Temple and Schur bounds for Cr₃CuNi as an edge-capped cubane

Sites 1, 3, 4 are Cr³⁺ (s = 3/2); site 2 is Cu²⁺ (s = 1/2); site 5 is Ni²⁺ (s = 1). H = Σ J Sᵢ·Sⱼ over 8 bonds (model values, cm⁻¹):
J = 40 on 2–5
J = 25 on 1–5
J = 20 on 1–2, 1–3, 1–4, 2–3, 2–4
J = 12 on 3–4
Bound E(S), the lowest energy of total spin S, and find the ground state's spin.

Bounds are rounded outwards (lower ones down, upper ones up), and the squared elements w and the terms of Schur's sum are rounded up. Errors and differences come from the printed numbers.

With S(…) summing spins, H is H₀ = 12 S₃·S₄ + 20 S₁·S(3,4,5) + 20 S(1,3,4,5)·S₂ plus V = 5 S₁·S₅ + 20 S₂·S₅. If S(3,4), S(3,4,5) and S(1,3,4,5) have spins a, b and c, H₀ has Kambe's levels ε = 6 a(a+1) − 10 b(b+1) + 10 S(S+1) − 90. Piece by piece,
  5 S₅·S(1,2) ≥ −5×1×(2 + 1) = −15
  15 S₂·S₅ ≥ −15×(1/2)×(1 + 1) = −15
Pairs in several pieces get their full J: 15 + 5 = 20 on 2–5. So V ≥ −15 − 15 = −30.

By Weyl, a sector's nth level is at least its nth ε − 30; ρ is this bound for n = 2. Its first Kambe state has ⟨H⟩ = η ≥ E, where each bond of V adds J × projection factors × the dot product of the groups it joins. V's squared elements w to other states follow from 6j symbols, and only nonzero ones are listed. Temple gives E ≥ η − Σw/(ρ − η) if η < ρ. The Schur complement gives E ≥ L if L < ρ and Σ w/(ε − 30 − L) ≤ η − L.

S = 2, 18 multiplets: (a, b, c) = (3, 4, 5/2) at ε = −158, (2, 3, 3/2) at −114, (2, 3, 5/2) at −114, (1, 2, 3/2) at −78, …
  η = −158 + 5×(1/4)×(−15/2) + 20×(5/14)×(−7/4) = −179.875, and ρ = −144.
  To (3, 3, 3/2) at −78: w = 20²×27/70 < 154.3
  To (3, 3, 5/2) at −78: w = (5×5 − 20)²×81/2240 < 0.9041
  Temple: E ≥ −179.875 − 155.2041/35.875 ≥ −184.21.
  Schur: L = −181.98 works, as 154.3/73.98 + 0.9041/73.98 ≤ 2.086 + 0.013 = 2.099 ≤ 2.105.

S = 1, 15 multiplets: (a, b, c) = (2, 3, 3/2) at ε = −154, (1, 2, 1/2) at −118, (1, 2, 3/2) at −118, (3, 3, 3/2) at −118, …
  η = −154 + 5×(1/3)×(−6) + 20×(8/15)×(−5/4) = −532/3, between −177.334 and −177.333, and ρ = −148.
  To (2, 2, 1/2) at −94: w = 20²×14/45 < 124.5
  To (2, 2, 3/2) at −94: w = (3×5 − 20)²×7/90 < 1.945
  Temple: E ≥ −177.334 − 126.445/29.333 ≥ −181.65.
  Schur: L = −179.61 works, as 124.5/55.61 + 1.945/55.61 ≤ 2.239 + 0.035 = 2.274 ≤ 2.276.

Diagonalization certifies −181.39755 ≤ E(2) ≤ −181.39754. Errors from that upper end, relative to η − E ≈ −179.875 + 181.39754 = 1.52254, with Schur and Ritz keeping the lowest Kambe states exactly:
  Weyl: ≥ −188 (434%)
  Temple: ≥ −184.21 (185%)
  1 to 3 states: ≥ −181.98 (38%), ≤ −179.875 (100%)
  7 to 9 states: ≥ −181.3998 (0.15%), ≤ −181.3878 (0.64%)
  16 states: ≥ −181.39755 (<0.01%), ≤ −181.39754 (<0.01%)
Second-order perturbation theory, −179.875 − 154.3/80 − 0.9041/80 ≈ −181.82, is too low by 28% of η − E.

For other spins Weyl gives E(0) ≥ −168 from (1, 2, 1/2), E(3) ≥ −128 from (3, 4, 5/2), E(4) ≥ −48 from (3, 4, 7/2), and no less for the rest. So S = 2 is lowest, by between −179.61 + 181.39754 = 1.78754 and −177.333 + 181.39755 = 4.06455 cm⁻¹.